Casimir bounds for spins 1/2 on a rectified pentagonal prism

All 15 sites have spin s = 1/2. H = Σ J Sᵢ·Sⱼ over 30 bonds:
J = 1 on the path 1–2–…–15, 1–3, 1–7, 1–15, 2–5, 2–6, 3–12, 4–10, 4–12, 5–10, 6–8, 7–15, 8–14, 9–11, 9–14, 11–13, 13–15
Bound E₀, the lowest of its 32,768 energies, by splitting H into solvable pieces.

Bounds are rounded outwards (lower ones down, upper ones up). Gaps, the slack and its shares come from the printed numbers.

If H is a sum of pieces, E₀ is at least the sum of their lowest eigenvalues. S(A) sums the spins on the sites A, so S(A)² = Σ s(s+1) + 2Σ Sᵢ·Sⱼ. Two such spins of sizes a and b, coupled to c (written a ⊗ b → c), have S(A)·S(B) = [c(c+1) − a(a+1) − b(b+1)]/2. Images are under the 20 symmetries generated by (2 7)(3 15)(4 14)(5 8)(9 10)(12 13), (1 3)(4 7)(5 6)(8 10)(11 14)(12 15) and (1 5)(3 6)(4 7)(8 12)(9 13)(10 15)(11 14).

Minimizing each bond, E₀ ≥ −30×(1/2)×(1/2 + 1) = −22.5. That would need S₁·S(2,3,7,15) = −4×0.75 = −3, below its minimum −1.5.

A star is a site with some of its neighbours. A linear program shares the couplings among stars:
  0.5 S₁·S(2,3,7,15) ≥ −0.5×(1/2)×(2 + 1) = −0.75 [10 images]
  0.5 S₂·S(1,3,5,6) ≥ −0.5×(1/2)×(2 + 1) = −0.75 [5 images]
Pairs in several pieces get their full J: 2×0.5 = 1 on 1–2, 1–3 (and pairs equivalent by symmetry). So E₀ ≥ −10×0.75 − 5×0.75 = −11.25. No weights do better: ⟨Sᵢ·Sⱼ⟩ = −0.375 on 1–2, 1–3 (and images) obeys all such inequalities at this energy. But it makes S(1,2,3)² = 2.25 + 2×(−3×0.375) = 0, below its minimum 0.75.

Adding triangles:
  0.5 S(1,2,3)² ≥ 0.5×(1/2)×(3/2) = 0.375 [10 images]
Subtract the squares' s(s+1) terms, 15×0.75 = 11.25. So E₀ ≥ 10×0.375 − 11.25 = −7.5. Bicliques such as S(1,6)·S(2,7) gain nothing.

Any state's mean energy bounds E₀ from above. A collinear state with 2, 4, 7, 9, 13 down frustrates 1–3, 1–15, 3–12, 5–6, 5–10, 6–8, 8–14, 10–11, 11–12, 14–15 and gives −20×0.25 + 10×0.25 = −2.5. In a coupled state Sᵢ acts as gᵢS(A) (projection theorem), with g = 1 at first. Joining A to B adds the energy K times the product S(A)·S(B), where K = Σ J gᵢgⱼ over the bonds between them:
  Align S(1,6) to 1: g = 1/2.
  Align S(8,15) to 1: g = 1/2.
  S₃ with S₁₂, 1/2 ⊗ 1/2 → 0: product (0 − 0.75 − 0.75)/2 = −0.75, K = 1, energy −0.75.
  S₉ with S₁₀, 1/2 ⊗ 1/2 → 0: product (0 − 0.75 − 0.75)/2 = −0.75, K = 1, energy −0.75.
  S₄ with S₅, 1/2 ⊗ 1/2 → 0: product (0 − 0.75 − 0.75)/2 = −0.75, K = 1, energy −0.75.
  S(8,15) with S₁₄, 1 ⊗ 1/2 → 1/2: product (0.75 − 2 − 0.75)/2 = −1, K = 2×1×(1/2) = 1, energy −1; g scales by (2 − 1)/0.75 = 4/3 and −1/3.
  S(1,6) with S₂, 1 ⊗ 1/2 → 1/2: product (0.75 − 2 − 0.75)/2 = −1, K = 2×1×(1/2) = 1, energy −1; g scales by (2 − 1)/0.75 = 4/3 and −1/3.
  S₁₁ with S₁₃, 1/2 ⊗ 1/2 → 0: product (0 − 0.75 − 0.75)/2 = −0.75, K = 1, energy −0.75.
  S(1,2,6) with S(8,14,15), 1/2 ⊗ 1/2 → 1: product (2 − 0.75 − 0.75)/2 = 0.25, K = 2×1×(2/3)×(2/3) = 8/9, energy 2/9; g scales by 1/2 and 1/2.
  S(1,2,6,8,14,15) with S₇, 1 ⊗ 1/2 → 1/2: product (0.75 − 2 − 0.75)/2 = −1, K = 4×1×(1/3) = 4/3, energy −4/3.
So E₀ ≤ −4×0.75 − 2×1 + 2/9 − 4/3 = −55/9, with S = 1/2 carried by S(1,2,6,7,8,14,15).

method | certified E₀ | relative gap to −6.5776
30 bonds | ≥ −22.5000 | 242%
+ 165 stars | ≥ −11.2500 | 71%
+ 10 triangles | ≥ −7.5000 | 14%
+ 5 bicliques | ≥ −7.5000 | 14%
+ mixtures of S(A)², S(B)², S(A)·S(B) on pairs, ≤ 6 connected sites, stars or bicliques (<0.1 s) | ≥ −7.5000 | 14%
SDP, ⟨O†O⟩ ≥ 0 for O linear in the spins (10 moments, <0.1 s) | ≥ −11.2501 | 71%
SDP, O quadratic (251 moments, 0.5 s) | ≥ −7.2730 | 11%
collinear | ≤ −2.5000 | 62%
coupled | ≤ −6.1111 | 7.1%
matrix-product state (70 multiplets kept, S = 1/2, 2 s) | ≤ −6.5776 | 0

Uncertified ⟨Sᵢ·Sⱼ⟩, averaged over images, in the matrix-product state (coupled state in brackets): −0.244 (−0.242) on 1–2, −0.170 (−0.128) on 1–3. The last split's slack, −6.5776 + 7.5 = 0.9224, divides among its pieces by how far their means in that state (from unrounded correlations) exceed their minima:
piece | mean | minimum | share with images
0.5 S(1,2,3)² | 0.4672 | 0.375 | 100%